Casimir bounds for spins 5/2 on a 13-site fragment of the face-centred cubic lattice

All 13 sites have spin s = 5/2. H = Σ J Sᵢ·Sⱼ over 24 bonds:
J = 1 on 1–2, 1–5, 1–7, 2–5, 2–7, 2–8, 2–9, 3–6, 3–8, 4–9, 4–10, 5–7, 5–8, 5–11, 6–8, 7–9, 7–11, 8–9, 8–11, 9–10, 9–11, 11–12, 11–13, 12–13
Bound E₀, the lowest of its 1.3×10¹⁰ energies, by splitting H into solvable pieces.

Bounds, including those in the coupled state's steps, are rounded outwards (lower ones down, upper ones up). Gaps, the slack and its shares come from the printed numbers.

If H is a sum of pieces, E₀ is at least the sum of their lowest eigenvalues. S(A) sums the spins on the sites A, so S(A)² = Σ s(s+1) + 2Σ Sᵢ·Sⱼ. Two such spins of sizes a and b, coupled to c (written a ⊗ b → c), have S(A)·S(B) = [c(c+1) − a(a+1) − b(b+1)]/2. Images are under the 48 symmetries generated by (12 13), (4 10), (2 5)(4 12)(9 11)(10 13) and (3 4)(5 7)(6 10)(8 9).

Minimizing each bond, E₀ ≥ −24×(5/2)×(5/2 + 1) = −210. That would need S₈·S(2,3,5,6,9,11) = −6×8.75 = −52.5, below its minimum −40.

A star is a site with some of its neighbours. A linear program shares the couplings among stars:
  0.5 S₈·S(2,3,5,6,9,11) ≥ −0.5×(5/2)×(15 + 1) = −20; likewise S₉·S(2,4,7,8,10,11) and S₁₁·S(5,7,8,9,12,13)
  0.5 S₂·S(1,5,7,8,9) ≥ −0.5×(5/2)×(25/2 + 1) = −16.875; likewise S₅·S(1,2,7,8,11) and S₇·S(1,2,5,9,11)
  0.5 S₁·S(2,5,7) ≥ −0.5×(5/2)×(15/2 + 1) = −10.625
  0.5 S₃·S(6,8) ≥ −0.5×(5/2)×(5 + 1) = −7.5; likewise S₄·S(9,10), S₆·S(3,8), S₁₀·S(4,9), S₁₂·S(11,13) and S₁₃·S(11,12)
Pairs in several pieces get their full J: 2×0.5 = 1 on 1–2, 2–5, 2–8, 3–6, 3–8, 8–9 (and pairs equivalent by symmetry). So E₀ ≥ −3×20 − 3×16.875 − 10.625 − 6×7.5 = −166.25. No weights do better: ⟨Sᵢ·Sⱼ⟩ = −85/12 on 1–2, 1–5, 1–7, 2–5, 2–7, 5–7; −6.25 on 2–8, 2–9, 5–8, 5–11, 7–9, 7–11, 8–9, 8–11, 9–11; −7.5 on 3–6, 3–8, 4–9, 4–10, 6–8, 9–10, 11–12, 11–13, 12–13 obeys all such inequalities at this energy. But it makes S(1,2,5,7)² = 35 + 2×(−6×85/12) = −50, below its minimum 0.

Adding triangles and tetrahedra:
  0.5 S(1,2,5,7)² ≥ 0
  0.5 S(2,8,9)² ≥ 0.5×(1/2)×(3/2) = 0.375; likewise S(5,8,11)² and S(7,9,11)²
  0.5 S(3,6,8)² ≥ 0.5×(1/2)×(3/2) = 0.375; likewise S(4,9,10)² and S(11,12,13)²
Subtract the squares' s(s+1) terms, 11×8.75 = 96.25. So E₀ ≥ 3×0.375 + 3×0.375 − 96.25 = −94. Bicliques such as S(2,11)·S(5,7,8,9) gain nothing.

S(A)², S(B)² and S(A)·S(B) commute, so mixed pieces are solvable too, bonded or not:
  (54/125) S₈·S(2,3,5,6,9,11) + (17/250) S(2,3,5,6,9,11)² is least at 5/2 ⊗ 7 → 9/2: (54/125)×(−20) + (17/250)×56 = −604/125 [3 images]
  (87/250) S₂·S(1,5,7,8,9) + (77/1000) S(1,5,7,8,9)² is least at 5/2 ⊗ 11/2 → 3: (87/250)×(−65/4) + (77/1000)×(143/4) = −11609/4000 [3 images]
  −(59/500) S(2,5,8)·S(3,6,7) + (7/200) S(2,5,8)² + (77/1000) S(3,6,7)² is least at 1/2 ⊗ 1/2 → 1: −(59/500)×(1/4) + (7/200)×(3/4) + (77/1000)×(3/4) = 109/2000 [3 images]
  −(9/500) S(2,5,8)·S(4,9,10) + (1/500) S(2,5,8)² + (3/40) S(4,9,10)² is least at 3/2 ⊗ 1/2 → 2: −(9/500)×(3/4) + (1/500)×(15/4) + (3/40)×(3/4) = 201/4000 [6 images]
  −(59/500) S(2,8,9)·S(11,12,13) + (3/250) S(2,8,9)² + (177/1000) S(11,12,13)² is least at 3/2 ⊗ 1/2 → 2: −(59/500)×(3/4) + (3/250)×(15/4) + (177/1000)×(3/4) = 357/4000 [3 images]
  −(77/500) S(8,9)·S(1,5,7) + (47/1000) S(8,9)² + (43/500) S(1,5,7)² is least at 0 ⊗ 1/2 → 1/2: −(77/500)×0 + (47/1000)×0 + (43/500)×(3/4) = 129/2000 [3 images]
  (4/125) S₈·S(3,6) + (7/250) S(3,6)² is least at 5/2 ⊗ 2 → 1/2: (4/125)×(−7) + (7/250)×6 = −7/125 [3 images]
Pairs in several pieces get their full J: 87/250 + 2×43/250 + 2×77/500 = 1 on 1–2; 2×77/500 − 2×77/500 = 0 on 1–8; 17/125 − 9/500 − 59/500 = 0 on 2–3, 3–9; 2×87/250 + 43/250 + 77/500 + 17/125 + 7/100 + 2×1/250 − 2×59/500 = 1 on 2–5; 54/125 + 87/250 + 77/500 + 17/125 + 7/100 + 3/125 + 2×1/250 − 9/500 − 77/500 = 1 on 2–8; 2×77/500 + 2×17/125 − 2×9/500 − 2×59/500 − 2×77/500 = 0 on 2–11; 77/500 − 2×9/500 − 59/500 = 0 on 2–12; 177/500 + 77/500 + 2×3/20 + 17/125 + 7/125 = 1 on 3–6; 54/125 + 177/500 + 2×3/20 + 4/125 − 59/500 = 1 on 3–8; 2×54/125 + 77/500 + 17/125 + 47/500 + 3/125 − 2×9/500 − 2×59/500 = 1 on 8–9 (and pairs equivalent by symmetry). Subtract the squares' s(s+1) terms, (3849/500)×(35/4) = 26943/400. So E₀ ≥ −3×604/125 − 3×11609/4000 + 3×109/2000 + 6×201/4000 + 3×357/4000 + 3×129/2000 − 3×7/125 − 26943/400 = −44901/500.

Any state's mean energy bounds E₀ from above. A collinear state with 2, 3, 4, 5, 11 down frustrates 1–7, 2–5, 5–11, 6–8, 7–9, 8–9, 9–10, 12–13 and gives −16×6.25 + 8×6.25 = −50. In a coupled state Sᵢ acts as gᵢS(A) (projection theorem), with g = 1 at first. Joining A to B adds the energy K times the product S(A)·S(B), where K = Σ J gᵢgⱼ over the bonds between them:
  Align S(2,11) to 5: g = 1/2.
  Align S(7,8) to 5: g = 1/2.
  S₄ with S₁₀, 5/2 ⊗ 5/2 → 2: product (6 − 8.75 − 8.75)/2 = −5.75, K = 1, energy −5.75; g scales by 1/2 and 1/2.
  S₁₂ with S₁₃, 5/2 ⊗ 5/2 → 2: product (6 − 8.75 − 8.75)/2 = −5.75, K = 1, energy −5.75; g scales by 1/2 and 1/2.
  S₃ with S₆, 5/2 ⊗ 5/2 → 1: product (2 − 8.75 − 8.75)/2 = −7.75, K = 1, energy −7.75; g scales by 1/2 and 1/2.
  S₁ with S₅, 5/2 ⊗ 5/2 → 3: product (12 − 8.75 − 8.75)/2 = −2.75, K = 1, energy −2.75; g scales by 1/2 and 1/2.
  S(3,6) with S(7,8), 1 ⊗ 5 → 4: product (20 − 2 − 30)/2 = −6, K = 2×1×(1/2)×(1/2) = 0.5, energy −3; g scales by (2 − 6)/20 = −1/5 and 6/5.
  S(1,5) with S₉, 3 ⊗ 5/2 → 11/2: product (35.75 − 12 − 8.75)/2 = 7.5, K = 0, energy 0; g scales by (12 + 7.5)/35.75 = 6/11 and 5/11.
  S(1,5,9) with S(4,10), 11/2 ⊗ 2 → 7/2: product (15.75 − 35.75 − 6)/2 = −13, K = 2×1×(5/11)×(1/2) = 5/11, energy −65/11; g scales by (35.75 − 13)/15.75 = 13/9 and −4/9.
  S(1,4,5,9,10) with S(3,6,7,8), 7/2 ⊗ 4 → 7/2: product (15.75 − 15.75 − 20)/2 = −10, K = 3×1×(13/33)×(3/5) + 2×1×(3/5)×(65/99) = 247/165, energy −494/33; g scales by (15.75 − 10)/15.75 = 23/63 and 40/63.
  S(1,3…10) with S(12,13), 7/2 ⊗ 2 → 11/2: product (35.75 − 15.75 − 6)/2 = 7, K = 0, energy 0; g scales by (15.75 + 7)/35.75 = 7/11 and 4/11.
  S(1,3…10,12,13) with S(2,11), 11/2 ⊗ 5 → 1/2: product (0.75 − 35.75 − 30)/2 = −32.5, K = 3×1×(299/3267)×(1/2) + 4×1×(8/33)×(1/2) + 2×1×(1495/9801)×(1/2) + 2×1×(2/11)×(1/2) > 0.956484, energy < −31.0857.
So E₀ ≤ −2×5.75 − 7.75 − 2.75 − 3 − 65/11 − 494/33 − 31.0857 < −76.964, with S = 1/2.

method | certified E₀ | relative gap to −81.777
24 bonds | ≥ −210.000 | 157%
+ 259 stars | ≥ −166.250 | 103%
+ 15 triangles and tetrahedra | ≥ −94.000 | 15%
+ 39 bicliques | ≥ −94.000 | 15%
24 pieces as above | ≥ −89.802 | 9.8%
best mixed pieces found on pairs, ≤ 6 connected sites, stars or bicliques (0.2 s) | ≥ −89.732 | 9.7%
SDP, ⟨O†O⟩ ≥ 0 for O linear in the spins (13 moments, <0.1 s) | ≥ −96.227 | 18%
SDP, O quadratic (274 moments, 0.2 s) | ≥ −83.435 | 2.0%
collinear | ≤ −50.000 | 39%
coupled | ≤ −76.964 | 5.9%
matrix-product state (80 multiplets kept, S = 1/2, 9 s) | ≤ −81.777 | 0

Uncertified ⟨Sᵢ·Sⱼ⟩, averaged over images, in the matrix-product state (coupled state in brackets): −2.78 (−2.20) on 1–2, −2.40 (−2.60) on 2–5, −3.58 (−3.02) on 2–8, −5.75 (−6.42) on 3–6, −3.05 (−2.47) on 3–8, −3.06 (−3.45) on 8–9. The last split's slack, −81.777 + 89.802 = 8.025, divides among its pieces by how far their means in that state (from unrounded correlations) exceed their minima:
piece | mean | minimum | share with images
−0.118 S(2,5,8)·S(3,6,7) + 0.035 S(2,5,8)² + 0.077 S(3,6,7)² | 0.81 | 0.0545 | 28%
−0.154 S(8,9)·S(1,5,7) + 0.047 S(8,9)² + 0.086 S(1,5,7)² | 0.60 | 0.0645 | 20%
−0.118 S(2,8,9)·S(11,12,13) + 0.012 S(2,8,9)² + 0.177 S(11,12,13)² | 0.61 | 357/4000 | 19%
−0.018 S(2,5,8)·S(4,9,10) + 0.002 S(2,5,8)² + 0.075 S(4,9,10)² | 0.224 | 201/4000 | 13%
0.348 S₂·S(1,5,7,8,9) + 0.077 S(1,5,7,8,9)² | −2.65 | −11609/4000 | 9%
0.432 S₈·S(2,3,5,6,9,11) + 0.068 S(2,3,5,6,9,11)² | −4.61 | −4.832 | 8%
0.032 S₈·S(3,6) + 0.028 S(3,6)² | −0.027 | −0.056 | 1%
Rounding makes the shares total 98%.